An electron and a repulsive charge in a spherical cavity: hypervirial bounds

In effective atomic units, H = −½∇² + 1/r acts in the 3D continuum region r < 4, with ψ = 0 at r = 4. Use moments of the density to locate E, the lowest level with ℓ = 1, and its force on the wall at r = R = 4, meaning −∂E/∂R at fixed potential. Levels are counted within that sector.

Bounds, including intermediate ones, are rounded outwards (lower ones down, upper ones up), and the e at which the search starts is rounded down. Gaps come from the printed numbers.

With r = 4x and e = 32E, u = r × (radial function) obeys −u″ + Qu = eu, where Q = 2/x² + 8/x. Let ∫u² dx = 1 and w = u′(1)². For g(0) = 0, the commutator with g∂ + ∂g gives ⟨Dg⟩ = g(1)w, where Dg = ½g‴ + 2(e − Q)g′ − Q′g. So
  g = x: w = 2e − 8⟨1/x⟩
  g = x²: w = 4e⟨x⟩ − 4⟨1/x⟩ − 24
  g = x³: w = 6e⟨x²⟩ − 5 − 40⟨x⟩
  g = x⁴: w = 8e⟨x³⟩ − 56⟨x²⟩
  g = x⁵: w = 10e⟨x⁴⟩ + 14⟨x²⟩ − 72⟨x³⟩
  g = x⁶: w = 12e⟨x⁵⟩ + 40⟨x³⟩ − 88⟨x⁴⟩
  g = x⁷: w = 14e⟨x⁶⟩ + 81⟨x⁴⟩ − 104⟨x⁵⟩
  g = x⁸: w = 16e⟨x⁷⟩ + 140⟨x⁵⟩ − 120⟨x⁶⟩
If Dg > 0 inside and g(1) ≤ 0, the two sides have opposite signs, so no level has that e. Dg is linear in e, so checking two energies excludes all between. The windows below are placed knowing the levels, from local-energy bounds.

Since 1/r ≥ 0.25, and the lowest level without it is at least 0.6309, E ≥ 0.8809. The search therefore starts at e = 28.

g = x − 6x² + 24x³ − 48x⁴ + 42x⁵ − 13x⁶ has g(1) = 0 and
  x·Dg = e(2x − 24x² + 144x³ − 384x⁴ + 420x⁵ − 156x⁶) + 16 + 24x − 960x² + 3276x³ − 3544x⁴ + 1144x⁵.
At e = 28 that is 16 + 80x − 1632x² + 7308x³ − 14296x⁴ + 12904x⁵ − 4368x⁶, which stays above 1.2 on 0 < x < 1, coming closest near x = 0.67.
At e = 29 that is 16 + 82x − 1656x² + 7452x³ − 14680x⁴ + 13324x⁵ − 4524x⁶, which stays above 0.32 on 0 < x < 1, coming closest near x = 0.68.
This excludes 28 ≤ e ≤ 29.

g = 22x − 201x² + 848x³ − 1879x⁴ + 2179x⁵ − 1247x⁶ + 278x⁷ has g(1) = 0 and
  x·Dg = e(44x − 804x² + 5088x³ − 15032x⁴ + 21790x⁵ − 14964x⁶ + 3892x⁷) + 628 + 584x − 33920x² + 135730x³ − 206768x⁴ + 132254x⁵ − 28912x⁶.
At e = 29 that is 628 + 1860x − 57236x² + 283282x³ − 642696x⁴ + 764164x⁵ − 462868x⁶ + 112868x⁷, which stays above 0.96 on 0 < x < 1, coming closest near x = 0.98.
At e = 31 that is 628 + 1948x − 58844x² + 293458x³ − 672760x⁴ + 807744x⁵ − 492796x⁶ + 120652x⁷, which stays above 0.23 on 0 < x < 1, coming closest near x = 0.38.
This excludes 29 ≤ e ≤ 31.

g = 5x − 82x² + 597x³ − 2443x⁴ + 5434x⁵ − 6452x⁶ + 3847x⁷ − 906x⁸ has g(1) = 0 and
  x·Dg = e(10x − 328x² + 3582x³ − 19544x⁴ + 54340x⁵ − 77424x⁶ + 53858x⁷ − 14496x⁸) + 288 − 1017x − 23880x² + 212884x³ − 649328x⁴ + 879383x⁵ − 526928x⁶ + 108720x⁷.
At e = 41 that is 288 − 607x − 37328x² + 359746x³ − 1450632x⁴ + 3107323x⁵ − 3701312x⁶ + 2316898x⁷ − 594336x⁸, which stays above 1.4 on 0 < x < 1, coming closest near x = 0.58.
At e = 56 that is 288 − 457x − 42248x² + 413476x³ − 1743792x⁴ + 3922423x⁵ − 4862672x⁶ + 3124768x⁷ − 811776x⁸, which stays above 2 on 0 < x < 1, coming closest near x = 0.38.
This excludes 41 ≤ e ≤ 56.

Local-energy bounds show that the lowest level is the only one between e = 31 and 41, with the next Δ ≈ 43.5 higher. For each degree of g, linear programs extend chains of excluded windows inwards from those two values until the steps become small, each aimed part of the way to the known level and checked exactly. On what is left, any g with g(1) = 1 puts w between the extremes of Dg.
degree | new windows | e ≥ | e ≤ | gap/Δ | w ≥ | w ≤ | seconds
4 | 0 | 31 | 41 | 0.23 | 45 | 68 | 0.06
6 | 0 | 31 | 41 | 0.23 | 48 | 68 | 0.09
8 | 10 | 33.5 | 35.3 | 0.041 | 53.4 | 56.7 | 0.3
10 | 11 | 34.36 | 34.54 | 0.0041 | 54.98 | 55.28 | 0.4
12 | 14 | 34.427 | 34.444 | 3.9e-4 | 55.084 | 55.117 | 0.5
14 | 15 | 34.43808 | 34.43878 | 1.6e-5 | 55.1055 | 55.1071 | 0.7
The best of these give 1.076190 ≤ E ≤ 1.076212, and the force w/(2R³) = w/128 lies between 0.430511 and 0.430525.

The eigenfunction has e ≈ 34.44, ⟨1/x⟩ ≈ 1.721, ⟨x⟩ ≈ 0.6242 and ⟨x²⟩ ≈ 0.4117 (uncertified), so the first relation reads w ≈ 68.88 − 13.77 ≈ 55.1.